Lowest energy at 2 flux quanta per cell in a rectangular lattice with plane group pm

A spinless charge in the infinite plane has H = (−i∇ − A)² + V, with

V = 0.2 C₁ + 0.1 C₂ − 0.2 C₃
C₁ = cos x
C₂ = cos y
C₃ = cos x sin y

The coordinates are the phases bᵢ·r of the cell's reciprocal basis, so ∇² = ∂x² + 2∂y², with energies in units of ħ²b₁²/2m. Reciprocal vectors G = (h, j) have integer entries, and |G|² = h² + 2j². Lengths are in units of 1/b₁. The field B = curl A is uniform, and B times the cell's area is 2π × 2. Bound the bottom E₀ of the spectrum.

Bounds are rounded outwards (lower ones down, upper ones up) unless marked ≈, and the factors exp(−X/2) and √(1 − exp(−X)) below are rounded up. Percentages come from the printed numbers.

The cell's area is 4π²/√2, so B ≈ 0.45015816, and without V the Landau levels are (2n + 1)B. Term by term V ≥ −(0.2×1 + 0.1×1 + 0.2×1) = −0.5, and subdividing the cell proves V ≥ v = −0.424. Hence E₀ ≥ B + v ≥ 0.026. By the diamagnetic inequality, E₀ is also at least its value with no field, which plane waves put above −0.026. To mix the two, let K = (−i∇ − A)² ≥ B and write H = 0.8K + (0.2K + V). The bracket is at least the bottom of −0.2∇² + V, which plane waves put above −0.111. So E₀ ≥ 0.8B − 0.111 ≥ 0.249, better than either.

Let P project on the lowest Landau level. It turns a wave exp(iG·r) into exp(−X/2) times a unitary, with X = |G|²/2B. These are the waves of V and V²:

wave | G² | sum of coefficients' sizes ≤ | X | exp(−X/2) ≤
C₁ | 1 | 1 | 1.1107 | 0.574
C₂ | 2 | 1 | 2.22 | 0.330
C₃ | 3 | 1 | 3.3322 | 0.189
C₄ = sin y | 2 | 1 | 2.22 | 0.330
C₅ = cos x cos y | 3 | 1 | 3.3322 | 0.189
C₆ = cos 2x | 4 | 1 | 4.44 | 0.109
C₇ = cos 2x sin y | 6 | 1 | 6.66 | 0.036
C₈ = cos 2y | 8 | 1 | 8.89 | 0.012
C₉ = cos x sin 2y | 9 | 1 | 10.0 | 0.007
C₁₀ = cos 2x cos 2y | 12 | 1 | 13.3 | 0.002

So ‖PVP‖ ≤ 0.2×0.574 + 0.1×0.33 + 0.2×0.189 = 0.1856. Each wave leaks out of the level with amplitude √(1 − exp(−X)), so the squared coupling to higher levels is at most (0.2×0.819 + 0.1×0.945 + 0.2×0.982)² ≤ 0.2068. It's also at most ‖PV²P‖, and
V² = 0.035 − 0.04 C₄ + 0.04 C₅ + 0.03 C₆ − 0.04 C₇ − 0.005 C₈ − 0.02 C₉ − 0.01 C₁₀
makes that at most 0.035 + 0.04×0.33 + 0.04×0.189 + 0.03×0.109 + 0.04×0.036 + 0.005×0.012 + 0.02×0.007 + 0.01×0.002 ≤ 0.0607. The two blocks of H are at least B − 0.1856 ≥ 0.2645 and 3B + v ≥ 0.9264. The 2×2 matrix with that diagonal and squared coupling 0.0607 gives E₀ ≥ 0.182, which is no improvement. From above, the level's Gaussian state damps each wave by exp(−X). Centred at (1, 7/6)π, where C₁ ≈ −1.00, C₂ ≈ −0.87 and C₃ ≈ 0.50, it gives E₀ ≤ 0.372.

The unitaries for (1, 0) and (0, 1) commute up to exp(±2πi × 1/2), so they reduce to 2×2 clock and shift matrices, times phases exp(iθ₁) and exp(iθ₂). Now let P keep N levels. At each θ, Ritz's method gives an upper bound. Any E < (2N + 1)B + v is a lower one if no eigenvalue falls below it on subtracting [PV²P − (PVP)²]/[(2N + 1)B + v − E] (Schur). The best state's energy is stationary in θ, so a grid of half-spacing δ misses it by at most ½Σ|V(G)|(|h| + |j|)²δ² ≈ 0.550δ², an allowance that the lower bounds include.

N | (2N + 1)B + v | E₀ ≥ | E₀ ≤ | width/(B − E₀) | allowance for θ | time
1 | 0.93 | 0.290 | 0.331 | 31% | 0.00047 | 0.6 s
2 | 1.83 | 0.313 | 0.329 | 12% | 5.2×10⁻⁵ | 0.7 s
4 | 3.63 | 0.3188 | 0.3201 | 0.99% | 5.7×10⁻⁶ | 0.97 s
8 | 7.23 | 0.319192 | 0.319213 | 0.016% | 5.7×10⁻⁶ | 1.3 s
32 | 28.84 | 0.3191952 | 0.3192011 | 0.0045% | 5.7×10⁻⁶ | 4.7 s

So 0.3191952 ≤ E₀ ≤ 0.3192011, and the lattice lowers the energy by between 0.1309570 and 0.1309630. The lowest level's upper bound alone finds 91% of the proved 0.1309570. At other fields:

flux quanta | B | E₀ | B − E₀
0 | 0 | [−0.026, −0.025] | [0.025, 0.026]
1 | 0.2251 | [0.131, 0.132] | [0.093, 0.095]
2 | 0.45015816 | [0.3191952, 0.3192011] | [0.1309570, 0.1309630]
4 | 0.9003 | [0.717, 0.718] | [0.182, 0.184]